Which solvable potential comes closest to a potential that changes its power?

In the continuum in three dimensions, H = −∇² + V(r) (ħ = 1, mass ½), with V(r) = 30√(1 + r). With n radial nodes, bound the levels (n = 0, ℓ = 0), (n = 0, ℓ = 1), (n = 1, ℓ = 1) and (n = 2, ℓ = 0) by pointwise comparison with solvable potentials. Errors, in brackets, are relative to the kinetic energy.

Bounds are rounded outwards (lower ones down, upper ones up). Errors and the gap come from the printed numbers.

Let U be V plus the centrifugal term. If U − W ≥ c everywhere, min–max puts each level above c plus W's level, and U − W ≤ c puts it below. Each c is proved in interval arithmetic, for rounded parameters. Only some of the forms tried are listed. On each side the last is the best, leaving aside any that barely improves on a simpler one. Errors are measured from the middle of the node count's interval.

For n = 0, ℓ = 0, U = 30√(1 + r), and a validated node count gives 42.815 < E < 42.816, with a kinetic energy near 3.90.
- The Coulomb form, W = s(s − 1)/r² − b/r, has the level −b²/(2n + 2s)². With s = 1 and b = 3.65: W = −3.65/r and U − W ≥ 43.986, tightest at r ≈ 0.55. Adding −(3.65/2)² ≈ −3.331 gives E ≥ 40.65 (56%).
- The Pöschl–Teller form, W = α²s(s − 1)/sinh²(αr) − α²b(b + 1) sech²(αr), has the level −α²(b − s − 2n)² if b > s + 2n. With α = 0.99, s = 0.94 and b = 3.52: W = −0.05527764/sinh²(0.99r) − 15.59378304 sech²(0.99r) and U − W ≥ 49.094, tightest at r ≈ 0.27 and 0.92. Adding −(0.99·2.58)² ≈ −6.524 gives E ≥ 42.57 (6.3%).
- From below, the search found no gain from moving s away from 1 in the Coulomb form.
- The oscillator form, W = s(s − 1)/r² + b²r², has the level b(4n + 2s + 1). With s = 1 and b = 2.78: W = 7.7284r² and U − W ≤ 35.341, tightest at r ≈ 0.74. Adding 2.78·3 ≈ 8.340 gives E ≤ 43.69 (22%).
- The trigonometric Rosen–Morse form, W = s(s − 1)α²/sin²(αr) − bα cot(αr), has the level −b²/(2n + 2s)² + α²(n + s)² inside a wall at π/α. With α = 1.6, s = 1.37 and b = 4.17: W = 1.297664/sin²(1.6r) − 6.672 cot(1.6r) and U − W ≤ 40.938, tightest at r ≈ 0.31 and 0.98. Adding 2.192² − (4.17/2.74)² ≈ 2.489 gives E ≤ 43.43 (16%).
- From above, the search found no gain from moving s away from 1 in the oscillator form.
The gap is 22%. This is how far the two best curves lie from U:
r | 0.18 | 0.37 | 0.66 | 1 | 1.5
probability inside r | 2% | 15% | 50% | 83% | 98%
Pöschl–Teller, below | 0.33 | 0.09 | 0.13 | 0.02 | 1.25
trigonometric Rosen–Morse, above | 1.91 | 0.07 | 0.22 | 0.01 | 3.63

For n = 0, ℓ = 1, U = 30√(1 + r) + 2/r², and a validated node count gives 47.882 < E < 47.883, with a kinetic energy near 5.31.
- Coulomb, with s = 2 and b = 8.84: W = 2/r² − 8.84/r and U − W ≥ 51.174, tightest at r ≈ 0.90. Adding −(8.84/4)² ≈ −4.8841 gives E ≥ 46.28 (30%).
- Pöschl–Teller, with α = 0.63, s = 1.87 and b = 6.74: W = 0.64571661/sinh²(0.63r) − 20.70532044 sech²(0.63r) and U − W ≥ 57.19, tightest at r ≈ 0.57 and 1.3. Adding −(0.63·4.87)² ≈ −9.413 gives E ≥ 47.77 (2.1%).
- Oscillator, with s = 2 and b = 2.22: W = 2/r² + 4.9284r² and U − W ≤ 37.521, tightest at r ≈ 1.1. Adding 2.22·5 ≈ 11.100 gives E ≤ 48.63 (14%).
- Trigonometric Rosen–Morse, with α = 0.99, s = 2.58 and b = 9.85: W = 3.99527964/sin²(0.99r) − 9.7515 cot(0.99r) and U − W ≤ 45.192, tightest at r ≈ 0.59 and 1.3. Adding 2.5542² − (9.85/5.16)² ≈ 2.880 gives E ≤ 48.08 (3.7%).

For n = 1, ℓ = 1, U = 30√(1 + r) + 2/r², and a validated node count gives 54.684 < E < 54.685, with a kinetic energy near 7.08.
- Coulomb, with s = 2 and b = 14.8: W = 2/r² − 14.8/r and U − W ≥ 56.829, tightest at r ≈ 1.2. Adding −(14.8/6)² ≈ −6.084 gives E ≥ 50.74 (56%).
- Pöschl–Teller, with α = 0.49, s = 1.83 and b = 9.99: W = 0.36468789/sinh²(0.49r) − 26.36060301 sech²(0.49r) and U − W ≥ 63.592, tightest at r ≈ 0.55 and 2.0. Adding −(0.49·6.16)² ≈ −9.111 gives E ≥ 54.48 (2.9%).
- Oscillator, with s = 2 and b = 1.67: W = 2/r² + 2.7889r² and U − W ≤ 41.244, tightest at r ≈ 1.7. Adding 1.67·9 ≈ 15.030 gives E ≤ 56.28 (23%).
- Trigonometric Rosen–Morse, with α = 0.78, s = 2.81 and b = 13.7: W = 3.09438324/sin²(0.78r) − 10.686 cot(0.78r) and U − W ≤ 49.484, tightest at r ≈ 0.57 and 2.0. Adding 2.9718² − (13.7/7.62)² ≈ 5.599 gives E ≤ 55.09 (5.7%).

For n = 2, ℓ = 0, U = 30√(1 + r), and a validated node count gives 57.306 < E < 57.307, with a kinetic energy near 7.73.
- Pöschl–Teller, with α = 0.52, s = 0.92 and b = 9.91: W = −0.01990144/sinh²(0.52r) − 29.23513424 sech²(0.52r) and U − W ≥ 63.455, tightest at r ≈ 0.25 and 2.2. Adding −(0.52·4.99)² ≈ −6.733 gives E ≥ 56.72 (7.6%).
- Oscillator, with s = 1 and b = 1.52: W = 2.3104r² and U − W ≤ 42.748, tightest at r ≈ 1.9. Adding 1.52·11 ≈ 16.720 gives E ≤ 59.47 (28%).
- Trigonometric Rosen–Morse, with α = 0.79, s = 1.97 and b = 11.5: W = 1.19259269/sin²(0.79r) − 9.085 cot(0.79r) and U − W ≤ 50.953, tightest at r ≈ 0.38 and 2.3. Adding 3.1363² − (11.5/7.94)² ≈ 7.739 gives E ≤ 58.70 (18%).

By these comparisons, the step from (n = 1, ℓ = 1) up to (n = 2, ℓ = 0) is between 1.6 and 4.3, which proves their order.